A Delsarte–Yudin test of the axes through a cyclic code of length 16 and dimension 6 over GF(3) as a ground state of −ln r on ℝP³¹

N = 729 undirected axes in ℝ³² act as classical particles. Two at an angle θ have the distance r = sin θ. The energy E sums −ln r over all 265356 pairs, and E₀ is its minimum. The candidate is the axes through the sequences of length 16 over GF(3) that obey the linear recurrence with characteristic polynomial z⁶ + 2z⁵ + z⁴ + z³ + z + 1, with each symbol replaced by a vertex of an equilateral triangle centred at 0 and the whole vector normalized.

Bounds are rounded outwards (lower ones down, upper ones up). Unlike other decimals, differences from a bound (also as percentages) use its printed value, and shares of the slack are rounded so that they add up.

Words that differ in w places have the inner product 1 − (3/32)w. The code is linear, and listing it gives each word's partners as 16 at w = 6, 320 at w = 9, 360 at w = 12, 32 at w = 15. For axes these inner products are squared.

With t = cos²θ, a pair has f(t) = −½ ln(1 − t). The zonal polynomials of ℝP³¹ are P₁ = (32t − 1)/31, P₂ = (408t² − 68t + 1)/341, P₃ = (3648t³ − 1368t² + 108t − 1)/2387, … Decimals are calculated from unrounded values, and then rounded.
t | partners n | f | P₁ | P₂ | P₃
1/64 | 360 | 0.0078742 | −1/62 | 19/174592 | 215/1396736
25/1024 | 320 | 0.012359 | −7/992 | −1763/1441792 | 0.00036632
169/1024 | 32 | 0.090185 | 137/992 | 0.0026112 | −0.0016918
49/256 | 16 | 0.10623 | 41/248 | 24019/2793472 | −0.0020383
So E/N = ½ Σ n f = 5.688. The candidate's structure factors S_k = 1 + Σ n P_k are S₁ = 0, S₂ = 0.86902, S₃ = 1.0859, so it's a 1-design. Any configuration's S_k are sums of squares, and for h = Σ c_k P_k,
2E/N = 729c₀ − h(1) + Σ n (f − h) + Σ_(k≥1) c_k S_k.
A bound needs h ≤ f and c₁, c₂, … ≥ 0.

Interpolating f at its own 1/64, 1/64, 25/1024, 25/1024, 169/1024, 169/1024, 49/256, 49/256 gives Newton coefficients 0.0078742, 0.50794, 0.25955, 0.1771, 0.15385, 0.1442, 0.14559, 0.152, and h = 0.016389 + 0.53125 P₁ + 0.27937 P₂ + 0.19382 P₃ + 0.14683 P₄ + 0.10643 P₅ + 0.060132 P₆ + 0.018126 P₇. It proves E₀/N ≥ 5.297, and misses the candidate by (c₂S₂ + c₃S₃ + c₄S₄ + c₅S₅ + c₆S₆ + c₇S₇)/2 ≈ 0.39.

In an ideal 2-design, the 728 partners would have Σt = 697/32, Σt² = 1099/1088. Radau quadrature puts them at 0 and the root of 23698t − 1099, that is at 0, 0.0464, with weights 258.33, 469.67. Let h touch f nearby. The divided differences of f at 0, 1/15, 1/15 are
order 0: 0, 0.034496, 0.034496
order 1: 0.51745, 0.53571
order 2: 0.27402
Newton's products expand as
t = 1/32 + (31/32) P₁
t(t − 1/15) = 11/16320 + (31/320) P₁ + (341/408) P₂
So h = 0.016355 + 0.52782 P₁ + 0.22902 P₂. The slack f − h = t(t − 1/15)² f⁽³⁾(ξ)/6 is nonnegative, like every derivative of f. Hence E₀/N ≥ (729c₀ − h(1))/2 ≈ (729 × 0.016355 − 0.7732)/2, and
5.574 ≤ E₀/N ≤ 5.688.

These bounds differ by 0.114, which is 41% of the 0.278 saved over random positions. Of the slack, 1.2% comes from t = 1/64, 1.2% from t = 25/1024, 4.8% from t = 169/1024, 4.6% from t = 49/256 and 88.2% from S₂.

Lower degrees give 5.52 (degree 1, contacts at 0.03).